An acceptor in a spherical valence band in an exchange field

The Luttinger parameters are γ₁ = 1 and γ₂ = γ₃ = 0.2. With spin-3/2 matrices J, in effective atomic units, H = 0.75p² − 0.2(p·J)² − 0.05J_z − 1/r. Enclose E, the lowest level with F_z = L_z + J_z = 3/2 and odd parity, in the 3D continuum.

Bounds are rounded outwards (lower ones down, upper ones up). Gaps and percentages come from the printed numbers.

The bands' inverse masses are 0.6 and 1.4. At p = 0 the states J_z = 3/2, 1/2, −1/2, −3/2 have energies −0.075, −0.025, 0.025 and 0.075, so the lowest edge is E₀ = −0.075. The kinetic energy is ½p·Gp for a 12×12 matrix G, whose symmetric choice has eigenvalues 0.2 (×4), 1.2 (×6) and 2 (×2). The momenta commute, so 0.4iε_abc J_c can be added to G_ab for free, which makes them 0.6 (×10) and 3 (×2).

The kinetic energy is at least 0.3p², and the sector's lowest Coulomb level has n = 2, so E ≥ −1/(2·0.6·2²) − 0.075 ≥ −0.2834. From above, the trial function r e^(−λr) with nℓ, m, spin = 2p, 0, 3/2 has ⟨H⟩ = 0.42λ² − 0.5λ − 0.075, and λ = 0.6 gives E ≤ −0.2238.

To prove E ≥ ε, show that H − ε has no negative eigenvalue. For a share t of the kinetic energy, write H − ε = [t(p² + λ²)/2 − 1/r] + W. The bracket is diagonal in the Sturmians, which are Coulomb functions with the common exponent λ and ⟨1/r⟩ = 1. Its entries are tλn − 1, with n = radial nodes + ℓ + 1, so only the first few are negative. W is a sum of squares ‖Xψ‖². Projecting each Xψ on a few Sturmians can only lower it, and leaves a finite matrix (Bazley–Fox).

Now every square is projected on n ≤ N + 1 and ℓ ≤ max ℓ + 1. The upper bound is Rayleigh–Ritz's on n ≤ N, with its own λ, and both are checked in interval arithmetic.
N | max ℓ | functions | λ | t | lower | upper | gap/binding | seconds, given λ
2 | 1 | 2 | 0.8 | 0.58 | −0.2611 | −0.243 | 0.099 | 0.05
3 | 2 | 4 | 0.75 | 0.598 | −0.2582 | −0.244 | 0.078 | 0.05
4 | 3 | 10 | 0.75 | 0.598 | −0.25755 | −0.25663 | 0.0050 | 0.04
6 | 5 | 26 | 0.75 | 0.598 | −0.257336 | −0.257238 | 5.4e-4 | 0.05
8 | 6 | 46 | 0.75 | 0.598 | −0.257297 | −0.2572713 | 1.4e-4 | 0.05
11 | 7 | 92 | 0.75 | 0.598 | −0.2572825 | −0.2572765 | 3.3e-5 | 0.07
15 | 8 | 148 | 0.75 | 0.598 | −0.2572788 | −0.25727738 | 7.8e-6 | 0.1
21 | 9 | 280 | 0.75 | 0.598 | −0.25727776 | −0.257277451 | 1.7e-6 | 0.3
29 | 11 | 496 | 0.75 | 0.598 | −0.257277529 | −0.257277460 | 3.8e-7 | 0.8
The binding energy obeys 0.182277460 ≤ E₀ − E ≤ 0.182277529, and relative gaps use its lower end. The earlier lower bound falls short of the best upper one by 14% (heaviest mass).

At N = 11 and ε = −0.2572825, W = ½p·(G − 0.598)p + diag(0.014095, 0.064095, 0.114095, 0.164095).

Keeping only the lowest angular momenta, at N = 11 and the same λ, with t searched afresh:
max ℓ | its weight in ψ at N = 29 (uncertified) | lower | upper
1 | 0.97409 | −0.2601 | −0.244
3 | 0.02590 | −0.2572834 | −0.2572728
5 | 7.5e-6 | −0.2572825 | −0.2572765

The best Ritz function's moments (uncertified), with the first trial's in brackets, are ⟨1/r⟩ ≈ 0.383 (0.300), ⟨r⟩ ≈ 3.30 (4.17), ⟨p²⟩ ≈ 0.607 (0.360), ⟨J_z⟩ ≈ 1.32 (1.50) and ⟨J_z²⟩ ≈ 1.92 (2.25).

Varying the coefficient of −J_z:
coefficient of −J_z | E₀ | binding at least | at most
0 | 0 | 0.19691 | 0.19692
0.025 | −0.0375 | 0.18793 | 0.18794
0.05 | −0.075 | 0.18227 | 0.18228
0.1 | −0.15 | 0.17574 | 0.17575
0.2 | −0.3 | 0.16958 | 0.16959

The sector's lowest level of H + gJ_z is concave in g, and its slope is the mean ⟨J_z⟩. So the chords between lower bounds at ±g and E ≤ −0.257277460 enclose that mean.
g | lower at g | lower at −g | mean ≥ | ≤
0.01 | −0.244254646 | −0.270590092 | 1.302 | 1.332
0.002 | −0.254647602 | −0.259918998 | 1.3149 | 1.3208
0.0002 | −0.257014009 | −0.257541177 | 1.3172 | 1.3186